Glauber dynamics of the hard-core gas on the honeycomb lattice with a site on every edge

Every site of the honeycomb lattice with a site on every edge (each corner site has 3 neighbours; each edge site has 2 neighbours) has a particle (●) or none (○). A configuration's weight has a factor 0 per bond with both ends occupied and 3 per particle on edge sites. At rate 1 each site is redrawn given the rest. Bound the generator's least nonzero decay rate Δ, for all large periodic systems whose sides are multiples of 6 cells.

All bounds and ranges are rounded outwards (lower limits down, upper ones up). The percentage width comes from the printed bounds.

Dobrushin's bound. A one-site difference between two coupled copies heals at rate 1. It spreads to a neighbour no faster than its influence, the total variation by which it changes that neighbour's law. So Δ ≥ 1 − Σ influence. Throughout, outside neighbours are treated as independent, even if shared or adjacent, which only adds cases. A site's law, as one neighbour (the partner) changes, with one row for each value of its odds:
other neighbours | odds ●:○ without the partner | P(●) if the partner is ●, ○ | influence
corner site:
●● | 0:1 | 0, 0 | 0
○○ | 1:1 | 0, 1/2 | 1/2
edge site:
● | 0:1 | 0, 0 | 0
○ | 3:1 | 0, 3/4 | 3/4
Here weighting corner and edge sites 3:2 multiplies each term by the neighbour's weight over the site's, and 1 − max(2·3/4, 3·1/2) is −1/2, so it fails.

Pairs. Minus the generator is a sum H of projectors hₓ = 1 − (conditional average over site x), which commute unless adjacent, so H² ≥ H + Σ{h,h′} over bonds. Also {h,h′} ≥ −c(th + h′/t) for any t > 0, with c the two sites' maximal correlation given the rest. The largest distinct values:
their odds without each other | joint weights | c²
1:1, 3:1 | [[0,1], [3,1]] | 3²/(1·4·3·2) = 3/8
So c ≤ 0.6124. Then weighting corner and edge sites 5:4 multiplies each term by the neighbour's weight over the site's, and 1 − max((12/5)·0.6124, (5/2)·0.6124) is about −0.53, so it fails.

Clusters. A semidefinite program shares the products in H² among the bonds and the connected sets of k sites, so that each set's Σb{h,h′} + Σah is ≥ 0 for every boundary. Then Δ ≥ 1 − Σa, summed over the sets that contain a site.
k | shapes | boundary cases | Δ ≥ (each a constant) | Δ ≥ (each a depends on the neighbours) | unknowns in the latter | seconds
2 | 1 | 3 | fails (≈ −0.50) | fails (≈ −0.50) | 2 | 0.01
3 | 2 | 11 | fails (≈ −0.061) | fails (≈ −0.061) | 10 | 0.02
4 | 2 | 15 | 0.134 | 0.134 | 16 | 0.04
5 | 3 | 25 | 0.194 | 0.194 | 31 | 0.08
Without the positive products of non-neighbours, k = 5 gives none.

Upper bound. Δ ≤ ⟨H²⟩/⟨H⟩ for any test function. Take Σεₓuₓ, with u = 1, 0 on ●, ○ and ε alternating in sign, of size 4:1 on corner and edge sites. With dₓ = hₓuₓ, the ratio is 1 + 2Σ_bonds Re(ε*ε′)⟨dd′⟩/Σ_sites |ε|²⟨d²⟩. Each average lies between its extremes over all boundary conditions of a surrounding patch:
patch | ⟨d²⟩ corner | ⟨d²⟩ edge | ⟨dd′⟩ | Δ ≤
5 sites (0.01 s) | 0.007 to 0.143 | 0.107 to 0.185 | 0.0045 to 0.0751 | 0.958
10 sites (0.01 s) | 0.008 to 0.0301 | 0.162 to 0.182 | 0.0052 to 0.0142 | 0.835
14 sites (0.03 s) | 0.0087 to 0.0243 | 0.172 to 0.182 | 0.0057 to 0.0142 | 0.794
20 sites (0.8 s) | 0.0087 to 0.0107 | 0.174 to 0.182 | 0.006 to 0.0114 | 0.676
Per cell, the last is 1 + (−48·0.006)/(32·0.0107 + 3·0.182). So 0.194 ≤ Δ ≤ 0.676, a width of 71% of the upper bound.